A one-dimensional mixture of three Bose gases and two Fermi gases with contact repulsion

Spinless particles fill an infinite line, with ħ = 1, total density 1 and pair potentials λc δ(x − x′). We bound the ground-state energy per particle, E, at λ = 0.05, 0.2, 1 and 2.

Species | Density | Mass | c with A | c with B | c with C | c with D | c with E
A (boson) | 0.2 | 1 | 6 | 3 | 6 | 2 | 4
B (boson) | 0.2 | 1 | 3 | 4 | 1 | 0 | 2
C (boson) | 0.2 | 1 | 6 | 1 | 8 | 1 | 4
D (fermion) | 0.3 | 1 | 2 | 0 | 1 | – | 2
E (fermion) | 0.1 | 1 | 4 | 2 | 4 | 2 | –

Bounds on E and e(γ) are rounded outwards (lower ones down, upper ones up). Gaps come from the printed numbers.

A Lieb–Liniger gas of density n, inverse mass μ and coupling g has the energy density μn³e(γ)/2, with γ = g/(μn). Here e rises from γ at weak coupling to π²/3, and is enclosed from its integral equation, at the unrounded γ. The lowest state of any symmetry is bosonic, so this is a lower bound for any set of species that share μ and g. Split H into such pieces, where the μ's of those that hold a species add to at most its 1/mass, and the g's of those that hold a pair to at most its λc. The pieces' energies add to a lower bound. Like fermions never meet, so their coupling counts as ∞.

λ | Piece | n | μ | g | γ | e(γ) ≥ | Energy
0.05 | ABCE | 0.7 | 0.22 | 0.05 | 0.325 | 0.2529 | 0.00954
0.05 | ACDE | 0.8 | 0.05 | 0.05 | 1.25 | 0.7557 | 0.00967
0.05 | ABE | 0.5 | 0.19 | 0.05 | 0.526 | 0.3820 | 0.00454
0.05 | ACE | 0.5 | 0.16 | 0.05 | 0.625 | 0.4402 | 0.00440
0.05 | AB | 0.4 | 0.22 | 0.05 | 0.568 | 0.4070 | 0.00287
0.05 | AC | 0.4 | 0.15 | 0.05 | 0.833 | 0.5547 | 0.00266
0.05 | CE | 0.3 | 0.11 | 0.05 | 1.52 | 0.8684 | 0.00129
0.05 | DE | 0.4 | 0.015 | 0.05 | 8.33 | 2.177 | 0.00104
0.05 | B | 0.2 | 0.37 | 0.05 | 0.676 | 0.4691 | 0.00069
0.05 | C | 0.2 | 0.31 | 0.15 | 2.42 | 1.187 | 0.00147
0.05 | D | 0.3 | 0.935 | ∞ | ∞ | 3.289 | 0.04152
0.05 | E | 0.1 | 0.255 | ∞ | ∞ | 3.289 | 0.00042
So E ≥ 0.0801. Unused coupling: AC 0.1, AD 0.05.
0.2 | ABCE | 0.7 | 0.25 | 0.2 | 1.14 | 0.7071 | 0.0303
0.2 | ACDE | 0.8 | 0.15 | 0.2 | 1.67 | 0.9283 | 0.0356
0.2 | ABE | 0.5 | 0.16 | 0.15 | 1.88 | 1.006 | 0.0101
0.2 | ACE | 0.5 | 0.04 | 0.05 | 2.50 | 1.211 | 0.0030
0.2 | ADE | 0.6 | 0.11 | 0.2 | 3.03 | 1.359 | 0.0161
0.2 | AB | 0.4 | 0.14 | 0.15 | 2.68 | 1.264 | 0.0057
0.2 | AC | 0.4 | 0.15 | 0.246 | 4.10 | 1.604 | 0.0077
0.2 | BE | 0.3 | 0.063 | 0.05 | 2.65 | 1.254 | 0.0011
0.2 | CE | 0.3 | 0.227 | 0.35 | 5.14 | 1.791 | 0.0055
0.2 | B | 0.2 | 0.387 | 0.25 | 3.23 | 1.410 | 0.0022
0.2 | C | 0.2 | 0.183 | 0.554 | 15.1 | 2.577 | 0.0019
0.2 | D | 0.3 | 0.74 | ∞ | ∞ | 3.289 | 0.0329
So E ≥ 0.152. Unused coupling: AA 0.004, AB 0.1, AC 0.504.
1 | ABCE | 0.7 | 0.33 | 1 | 4.33 | 1.649 | 0.0933
1 | ACDE | 0.8 | 0.36 | 1 | 3.47 | 1.468 | 0.1353
1 | ACE | 0.5 | 0.12 | 1 | 16.7 | 2.630 | 0.0197
1 | ADE | 0.6 | 0.182 | 1 | 9.16 | 2.247 | 0.0442
1 | AC | 0.4 | 0.008 | 1 | 313 | 3.248 | 0.0008
1 | CE | 0.3 | 0.008 | 0.56 | 233 | 3.234 | 0.0003
1 | B | 0.2 | 0.67 | 3 | 22.4 | 2.776 | 0.0074
1 | C | 0.2 | 0.174 | 3.44 | 98.9 | 3.160 | 0.0022
1 | D | 0.3 | 0.458 | ∞ | ∞ | 3.289 | 0.0203
So E ≥ 0.323. Unused coupling: AA 1, AB 2, AC 2, BE 1, CE 0.44.
2 | ABCE | 0.7 | 0.38 | 2 | 7.52 | 2.0984 | 0.1368
2 | ACDE | 0.8 | 0.46 | 2 | 5.43 | 1.8375 | 0.2164
2 | ADE | 0.6 | 0.16 | 2 | 20.8 | 2.7435 | 0.0474
2 | B | 0.2 | 0.62 | 6 | 48.4 | 3.0343 | 0.0075
2 | C | 0.2 | 0.16 | 12 | 375 | 3.2550 | 0.0021
2 | D | 0.3 | 0.38 | ∞ | ∞ | 3.2898 | 0.0169
So E ≥ 0.427. Unused coupling: AA 6, AB 4, AC 8, AE 2, BE 2, CE 4.

From above, a group of species shares one Lieb–Liniger wavefunction, with μ averaged over its particles and g over its pairs. Groups that overlap are independent, and add the mean field λc n n′ for each two of their species. Separate domains divide the line; n is then the density inside one, and its energy is weighted by its share.

λ | Group | Domain (share) | n | μ | g | γ | e(γ) ≤ | Energy
0.05 | AC | 1 (1) | 0.4 | 1 | 0.325 | 0.813 | 0.5438 | 0.01740
0.05 | B | 1 (1) | 0.2 | 1 | 0.2 | 1.00 | 0.6393 | 0.00256
0.05 | D | 1 (1) | 0.3 | 1 | ∞ | ∞ | 3.290 | 0.04442
0.05 | E | 1 (1) | 0.1 | 1 | ∞ | ∞ | 3.290 | 0.00165
Mean field adds 0.03000, so E ≤ 0.0961.
0.2 | AC | 1 (1) | 0.4 | 1 | 1.3 | 3.25 | 1.416 | 0.0453
0.2 | B | 1 (1) | 0.2 | 1 | 0.8 | 4.00 | 1.585 | 0.0063
0.2 | D | 1 (1) | 0.3 | 1 | ∞ | ∞ | 3.290 | 0.0444
0.2 | E | 1 (1) | 0.1 | 1 | ∞ | ∞ | 3.290 | 0.0016
Mean field adds 0.1200, so E ≤ 0.218.
1 | A | 1 (0.25) | 0.8 | 1 | 6 | 7.50 | 2.097 | 0.1342
1 | B | 2 (0.59) | 20/59 | 1 | 4 | 11.8 | 2.424 | 0.0279
1 | C | 2 (0.59) | 20/59 | 1 | 8 | 23.6 | 2.800 | 0.0322
1 | D | 2 (0.59) | 30/59 | 1 | ∞ | ∞ | 3.290 | 0.1276
1 | E | 3 (0.16) | 0.625 | 1 | ∞ | ∞ | 3.290 | 0.0643
Mean field adds 0.1695, so E ≤ 0.556.
2 | A | 1 (0.25) | 0.8 | 1 | 12 | 15.0 | 2.572 | 0.1646
2 | B | 2 (0.61) | 20/61 | 1 | 8 | 24.4 | 2.814 | 0.0302
2 | C | 2 (0.61) | 20/61 | 1 | 16 | 48.8 | 3.037 | 0.0326
2 | D | 2 (0.61) | 30/61 | 1 | ∞ | ∞ | 3.290 | 0.1194
2 | E | 3 (0.14) | 5/7 | 1 | ∞ | ∞ | 3.290 | 0.0839
Mean field adds 0.3279, so E ≤ 0.759.

Method | λ = 0.05 | λ = 0.2 | λ = 1 | λ = 2
E ≥, pieces of one species (0.04 s per λ) | 0.0562 | 0.068 | 0.080 | 0.082
E ≥, pieces of up to two species (0.2 s) | 0.0708 | 0.118 | 0.210 | 0.244
E ≥, pieces of up to three species (0.3 s) | 0.0792 | 0.146 | 0.284 | 0.359
E ≥, pieces of up to four species (0.3 s) | 0.0801 | 0.152 | 0.323 | 0.427
E ≥, pieces of up to five species (0.3 s) | 0.0801 | 0.152 | 0.323 | 0.427
E ≤, all independent | 0.0983 | 0.237 | 0.921 | 1.763
E ≤, one group | 1.6450 | 1.645 | 1.645 | 1.645
E ≤, all apart | 0.3632 | 0.646 | 1.156 | 1.351
E ≤, best grouping | 0.0961 | 0.218 | 0.556 | 0.759
best gap/upper bound | 17% | 30% | 42% | 44%